Certified correlations of a spin-½ Heisenberg branched chain with five sites and one pendant spin per cell

Each cell n ∈ ℤ has spins aₙ, bₙ, cₙ, dₙ and fₙ of length ½ (ħ = 1), and

H = Σₙ [0.5 (aₙ·bₙ + cₙ·fₙ) + aₙ·cₙ + fₙ·aₙ₊₁ + bₙ·dₙ].

Bound the mean of O = bₙ·cₙ, averaged over n, in every ground state, and then other correlations.

Bounds, including those on probabilities, are rounded outwards (lower ones down, upper ones up). Widths and probabilities come from the printed bounds.

The spectrum of O runs from −0.75 to 0.25. A matrix-product state of bond dimension χ = 48 has energy at most U = −1.9088 per cell. A ground state of H is a trial state for H + tΣₙO, so if that operator's energy is at least L(t), then t⟨O⟩ ≥ L(t) − U.

For t = 0.5, that operator is the sum of the translates of

K = 0.5 a₂·b₂ + a₂·c₂ + 0.7 f₁·a₂ + 0.3 f₂·a₃ + b₂·d₂ + 0.5 c₂·f₂ + 0.5 b₂·c₂.

The sectors of K begin at −1.953 for total spin ½, −1.529 for 3/2, −0.506 for 5/2 and 1.125 for 7/2. So ⟨O⟩ ≥ (−1.953 + 1.9088)/0.5 ≥ −0.089.

For t = −1, take

K = 0.5 a₂·b₂ + a₂·c₂ + 0.75 f₁·a₂ + 0.25 f₂·a₃ + b₂·d₂ + 0.5 c₂·f₂ − b₂·c₂.

The sectors of K begin at −2.0943 for total spin ½, −1.729 for 3/2, −0.876 for 5/2 and 0.75 for 7/2. So ⟨O⟩ ≤ (−2.095 + 1.9088)/(−1) ≤ 0.187.

Averaged over translations, any state's density matrix on the consecutive sites f₁, a₂, b₂, c₂, d₂, f₂, a₃, b₃, c₃, d₃, f₃ (written f₁…f₃) has equal marginals on its first and last six spins. Minimizing the energy over all such matrices, at round values of t picked with hindsight from the optimization below, gives:

t | L(t) | ⟨O⟩
−1 | −2.068 | ≤ 0.160
−0.5 | −1.988 | ≤ 0.159
−0.2 | −1.9517 | ≤ 0.215
0.2 | −1.9248 | ≥ −0.080
0.5 | −1.929 | ≥ −0.041
1 | −2.004 | ≥ −0.096

With t optimized for each side, and shown rounded, the interval closes as follows. Each row rests on separate certificates, which are not printed. Widths are fractions of the operator's spectral range.

best cluster tried of each length, by L(0) | L(0) | best t (lower, upper) | ⟨O⟩ | width | time
f₁…f₂ | −2.061 | 0.947, −3.2 | −0.237 to 0.227 | 46% | 0.07 s
f₁…a₃ | −1.961 | 0.602, −1.17 | −0.084 to 0.185 | 27% | 0.1 s
c₁…f₂ | −1.959 | 0.581, −1.1 | −0.084 to 0.185 | 27% | 0.1 s
f₁…c₃ | −1.959 | 0.59, −1.12 | −0.081 to 0.181 | 26% | 0.2 s
a₁…f₂ | −1.959 | 0.597, −1.12 | −0.080 to 0.181 | 26% | 0.6 s
f₁…f₃ | −1.935 | 0.44, −0.69 | −0.039 to 0.156 | 20% | 2 s

Without any U, f₁…f₃ allows −0.75 to 0.25; with U = −0.99999 (χ = 1), −0.706 to 0.25; with U = −1.645 (χ = 2), −0.349 to 0.25; with U = −1.884 (χ = 4), −0.087 to 0.183; with U = −1.9052 (χ = 8), −0.047 to 0.161.

The same method bounds other means. The last two columns, from the density matrix that gives L(0) and from the trial state, are uncertified.

operator | spectral range | proved on f₁…f₃ | width | at L(0) | trial state
aₙ·bₙ | 1 | −0.216 to 0.003 | 22% | −0.103 | −0.104
aₙ·cₙ | 1 | −0.569 to −0.358 | 21% | −0.467 | −0.476
bₙ·dₙ | 1 | −0.75 to −0.688 | 6.2% | −0.736 | −0.736
cₙ·fₙ | 1 | −0.475 to −0.269 | 21% | −0.375 | −0.337
bₙ·cₙ | 1 | −0.039 to 0.156 | 20% | 0.069 | 0.071
cₙ·dₙ | 1 | −0.196 to 0.035 | 23% | −0.076 | −0.077
dₙ·fₙ | 1 | −0.070 to 0.130 | 20% | 0.039 | 0.036
dₙ·aₙ₊₁ | 1 | −0.135 to 0.068 | 20% | −0.028 | −0.022
aₙ·dₙ | 1 | −0.003 to 0.166 | 17% | 0.090 | 0.091

These averages over n have consequences. The spins aₙ and cₙ are entangled for at least some n, as −0.358 < −0.25, the limit for separable states, and form a singlet with mean probability 60.8 to 81.9%. The spins bₙ and dₙ are entangled for at least some n, as −0.688 < −0.25, and form a singlet with mean probability 93.8 to 100.0%. The spins cₙ and fₙ are entangled for at least some n, as −0.269 < −0.25, and form a singlet with mean probability 51.9 to 72.5%. The signs of ⟨aₙ·bₙ⟩, ⟨bₙ·cₙ⟩, ⟨cₙ·dₙ⟩, ⟨dₙ·fₙ⟩, ⟨dₙ·aₙ₊₁⟩ and ⟨aₙ·dₙ⟩ stay open.